Bounds on Li₃He⁹⁺ (line with spacings R, 3R/2 and R, R = 1 bohr) carried over from other molecules

Two electrons move in the continuum around fixed nuclei: Li(1), Li(2), He and Li(3) lie on a line in that order, with spacings R, 3R/2 and R, where R = 1. In atomic units Ĥ = h₁ + h₂ + 1/r₁₂, with h = −∇²/2 − 3/r_Li(1) − 3/r_Li(2) − 2/r_He − 3/r_Li(3). Energies omit the nuclear repulsion, 6/1 + 9/1 + 6/1.5 + 6/2.5 + 9/2.5 + 9/3.5 ≈ 27.571. The point group is C∞v, of whose rotations about the z axis only multiples of 45° are used to sort the states. How well do certified results for other charges and sizes bound the energy E of its lowest singlet and triplet, with no new integral?

Bounds are rounded outwards (lower ones down, upper ones up), with L/κ and its weighted sum rounded down and the cost of missing charge up. Percentages come from the printed numbers.

Let another molecule have the certified lower bound L, and fit on some of these centres when enlarged κ times. Scaling gives κT − ΣZ/r + 1/r₁₂ ≥ L/κ with its charges Z, where T is the kinetic energy. From a library of solved molecules of comparable charge and size, a linear program picks some, with weights w that use no more repulsion than Ĥ has (Σw ≤ 1), and leave a share t = 1 − Σwκ ≥ 0 of T. If charges totalling z are missing once w is rounded down, they and tT are bounded like a hydrogenic atom, which costs z²/t for singlets and 5z²/(8t) for triplets. Then E is at least Σ wL/κ less that cost. Each row names a molecule, its charges and the centres that it is put on, and κ is the first two centres' distance here over that in the molecule (rounded up if irrational). The linear program is run with molecules of up to two, three and then four centres, and a run is left out if it closes under a tenth of the remaining gap to the direct upper bound below.

singlets of diatomics | L | κ | Z at Li(1) | Z at Li(2) | Z at He | Z at Li(3) | L/κ | w
B₂⁸⁺ (5, 5) on Li(1), Li(2) | −32.327 | 1/1.25 = 0.8 | 5 | 5 | 0 | 0 | −40.409 | 0.43
B₂⁸⁺ (5, 5) on He, Li(3) | −32.327 | 1/1.25 = 0.8 | 0 | 0 | 5 | 5 | −40.409 | 0.388
N₂¹²⁺ (7, 7) on Li(1), Li(3) | −57.682 | 3.5/1.5 = 7/3 | 7 | 0 | 0 | 7 | −24.721 | 0.071
N₂¹²⁺ (7, 7) on Li(1), Li(2) | −62.137 | 1/1 = 1 | 7 | 7 | 0 | 0 | −62.137 | 0.041
F₂¹⁶⁺ (9, 9) on Li(1), He | −94.620 | 2.5/1.25 = 2 | 9 | 0 | 9 | 0 | −47.310 | 0.006
F₂¹⁶⁺ (9, 9) on Li(2), Li(3) | −94.620 | 2.5/1.25 = 2 | 0 | 9 | 0 | 9 | −47.310 | 0.062
weighted sum |  | 3739/3750 | 2.988 | 2.995 | 1.994 | 2.995 | −40.5745 | 0.998

With z = 0.012 + 0.005 + 0.006 + 0.005 and t = 11/3750, E ≥ −40.5745 − 0.2673 = −40.8418.

singlets of up to four centres | L | κ | Z at Li(1) | Z at Li(2) | Z at He | Z at Li(3) | L/κ | w
He₃H⁵⁺ (2, 2, 1, 2) on Li(1), Li(2), He, Li(3) | −8.875 | 1/1.25 = 0.8 | 2 | 2 | 1 | 2 | −11.094 | 5/23
Li₃H⁸⁺ (3, 3, 1, 3) on Li(1), Li(2), He, Li(3) | −18.068 | 1/1 = 1 | 3 | 3 | 1 | 3 | −18.068 | 9/23
Be₄¹⁴⁺ (4, 4, 4, 4) on Li(1), Li(2), He, Li(3) | −36.851 | 1/0.8 = 1.25 | 4 | 4 | 4 | 4 | −29.481 | 8/23
weighted sum |  | 1 | 3 | 3 | 2 | 3 | −19.7361 | 22/23

No charge is missing, so E ≥ −19.7361. From above, the library's best singlet trial function for this shape, that of Li₂He₂⁸⁺ (3, 3, 2, 2) on Li(1), Li(2), He, Li(3), with κ = 1, has T ≤ 8.021, 1/r₁₂ ≤ 1.374 and Σ1/r ≥ 3.516 at Li(1), 4.533 at Li(2), 1.142 at He and 0.718 at Li(3), so E ≤ 8.021 + (1.374 − 3·3.516 − 3·4.533 − 2·1.142 − 3·0.718) ≤ −19.190.

triplets of diatomics | L | κ | Z at Li(1) | Z at Li(2) | Z at He | Z at Li(3) | L/κ | w
BeLi⁵⁺ (4, 3) on Li(1), Li(2) | −15.518 | 1/2 = 0.5 | 4 | 3 | 0 | 0 | −31.036 | 6/19
BBe⁷⁺ (5, 4) on Li(1), Li(2) | −25.865 | 1/1.5 = 2/3 | 5 | 4 | 0 | 0 | −38.798 | 3/19
CBe⁸⁺ (6, 4) on Li(3), He | −33.279 | 1/1.25 = 0.8 | 0 | 0 | 4 | 6 | −41.599 | 5/19
F₂¹⁶⁺ (9, 9) on Li(1), He | −94.619 | 2.5/1.25 = 2 | 9 | 0 | 9 | 0 | −47.310 | 2/19
F₂¹⁶⁺ (9, 9) on Li(2), Li(3) | −94.619 | 2.5/1.25 = 2 | 0 | 9 | 0 | 9 | −47.310 | 3/19
weighted sum |  | 1 | 3 | 3 | 2 | 3 | −39.3240 | 1

No charge is missing, so E ≥ −39.3240.

triplets of up to four centres | L | κ | Z at Li(1) | Z at Li(2) | Z at He | Z at Li(3) | L/κ | w
He₄⁶⁺ (2, 2, 2, 2) on Li(1), Li(2), He, Li(3) | −10.443 | 1/1.25 = 0.8 | 2 | 2 | 2 | 2 | −13.054 | 5/28
Li₃H⁸⁺ (3, 3, 1, 3) on Li(1), Li(2), He, Li(3) | −17.065 | 1/1 = 1 | 3 | 3 | 1 | 3 | −17.065 | 0.5
Be₄¹⁴⁺ (4, 4, 4, 4) on Li(1), Li(2), He, Li(3) | −36.768 | 1/0.8 = 1.25 | 4 | 4 | 4 | 4 | −29.415 | 2/7
weighted sum |  | 1 | 3 | 3 | 2 | 3 | −19.2679 | 27/28

No charge is missing, so E ≥ −19.2679. From above, the library's best triplet trial function for this shape, that of Li₃H⁸⁺ (3, 3, 1, 3) on Li(1), Li(2), He, Li(3), with κ = 1, has T ≤ 8.634, 1/r₁₂ ≤ 0.379 and Σ1/r ≥ 2.143 at Li(1), 2.782 at Li(2), 1.670 at He and 3.209 at Li(3), so E ≤ 8.634 + (0.379 − 3·2.143 − 3·2.782 − 2·1.670 − 3·3.209) ≤ −18.729.

Solving this system directly shows the losses. In brackets is each bound's distance from the direct upper bound, relative to the ionization energy (the ion's ground energy, from a separate trial function, less this level's upper bound: −10.355 + 19.212 = 8.857 for ¹Σ⁺, −10.355 + 18.865 = 8.510 for ³Σ⁺):

spin | direct enclosure | direct, without electron repulsion | carried lower bounds | carried upper bound
singlet | [−19.21577, −19.21231] | −20.736 (17%) | −40.8418 (244%), −19.7361 (5.9%) | −19.190 (0.25%)
triplet | [−18.86633, −18.86524] | −19.309 (5.2%) | −39.3240 (240%), −19.2679 (4.7%) | −18.729 (1.6%)